Thermal correlation of the spin-½ XY ferromagnet on the simple cubic lattice at T = 12

The infinite simple cubic lattice has a site at each integer (x,y,z). Bonds join sites that differ by (1,0,0), (0,1,0) or (0,0,1). Each site has Pauli matrices X, Y, Z, and H is the sum of −XᵢXⱼ − YᵢYⱼ over bonds. Bound ⟨X₁X₂⟩, where spin 1 is on the site at (0,0,0) and spin 2 is on the site at (1,0,0), in any equilibrium state at temperature T = 12 that has all of H's symmetries.

Bounds are rounded outwards (lower ones down, upper ones up), unless marked "about". Gaps come from the printed numbers.

In equilibrium no local operator a can lower the free energy, which gives the energy–entropy balance ⟨a†[H,a]⟩/T ≥ ⟨a†a⟩ ln(⟨a†a⟩/⟨aa†⟩). The right side is convex, and so at least its tangent (1 + t)⟨a†a⟩ − c⟨aa†⟩ whenever c ≥ eᵗ.

Number the nearby sites 3 = (−1,0,0), 4 = (0,1,0), 5 = (0,−1,0), 6 = (0,0,1), 7 = (0,0,−1), 8 = (2,0,0), 9 = (1,1,0), 10 = (1,−1,0), 11 = (1,0,1), 12 = (1,0,−1). Then [H, X₁] = 2iZ₁Y₂ + 2iZ₁Y₃ + 2iZ₁Y₄ + 2iZ₁Y₅ + 2iZ₁Y₆ + 2iZ₁Y₇ and [H, Z₁] = 2iY₁X₂ + 2iY₁X₃ − 2iX₁Y₂ − 2iX₁Y₃ + 2iY₁X₄ + 2iY₁X₅ − 2iX₁Y₄ − 2iX₁Y₅ + 2iY₁X₆ + 2iY₁X₇ − 2iX₁Y₆ − 2iX₁Y₇, and so on. Symmetry, with complex conjugation, reduces the averages needed below to m₁ = ⟨X₁X₂⟩, m₂ = ⟨Z₁Z₂⟩, m₃ = ⟨X₂X₃⟩ and m₄ = ⟨X₂X₄⟩. Each inequality is scaled to whole numbers.

For a lower bound:
a = Z₂ has ⟨a†a⟩ = 1, ⟨aa†⟩ = 1 and ⟨a†[H,a]⟩ = 24m₁, and with t = 0, c = 1 gives m₁ ≥ 0.
So m₁ ≥ 0.

For an upper bound:
a = X₁X₂ + Y₁Y₂ + Z₁Z₂ has ⟨a†a⟩ = 3 − 4m₁ − 2m₂, ⟨aa†⟩ = 3 − 4m₁ − 2m₂ and ⟨a†[H,a]⟩ = 80m₁ − 16m₃ − 64m₄, and with t = 0, c = 1 gives 5m₁ − m₃ − 4m₄ ≥ 0.
a = X₂ + X₁ + iY₁Z₂ + iZ₁Y₂ has ⟨a†a⟩ = 4 + 8m₁ − 4m₂, ⟨aa†⟩ = 4 + 4m₂ and ⟨a†[H,a]⟩ = 8 + 96m₁ − 8m₂ + 16m₃ + 64m₄, and with t = 1/2, c = 5/3 gives 1 − 3m₁ + 9m₂ + m₃ + 4m₄ ≥ 0.
a = Z₂ + iX₁Y₂ − iY₁X₂ − Z₁ has ⟨a†a⟩ = 4 + 8m₁ − 4m₂, ⟨aa†⟩ = 4 − 8m₁ − 4m₂ and ⟨a†[H,a]⟩ = 16 + 112m₁ − 16m₂ + 16m₃ + 64m₄, and with t = 1, c = 11/4 gives 13 − 86m₁ − 13m₂ + 4m₃ + 16m₄ ≥ 0.
Added with weights 11, 3, 2, these make 29 − 126m₁ + m₂ ≥ 0. As no m exceeds 1 in size, m₁ ≤ 5/21, about 0.238.

Imposing this for every a on k connected sites, at 12 equally spaced t up to ±0.6875, with stationarity and positive density matrices on k + 1 sites, is a semidefinite program. Gaps are relative to a 14-site cluster's uncertified 0.084.
k | shapes of k sites | unknown averages | m₁ ≥ | m₁ ≤ | gap | time
1 | 1 | 2 | −0.001 | 1.000 | 1192% | 0.1 s
2 | 1 | 6 | 0.043 | 0.214 | 204% | 0.2 s
3 | 2 | 69 | 0.051 | 0.169 | 140% | 2 s

At k = 3, the range is [−0.648, 0.648] without the balance inequalities, [0.051, 0.619] with only the negative t, [0.047, 0.170] with only the positive t, and [0.051, 0.177] with four t up to ±0.5625. Leaving out stationarity changes neither end by as much as 0.001. At other temperatures, with the t spaced to suit, it is [0.018, 0.024] at T = 48, [0.033, 0.057] at T = 24, [0.070, 0.561] at T = 6 and [0.085, 0.648] at T = 3.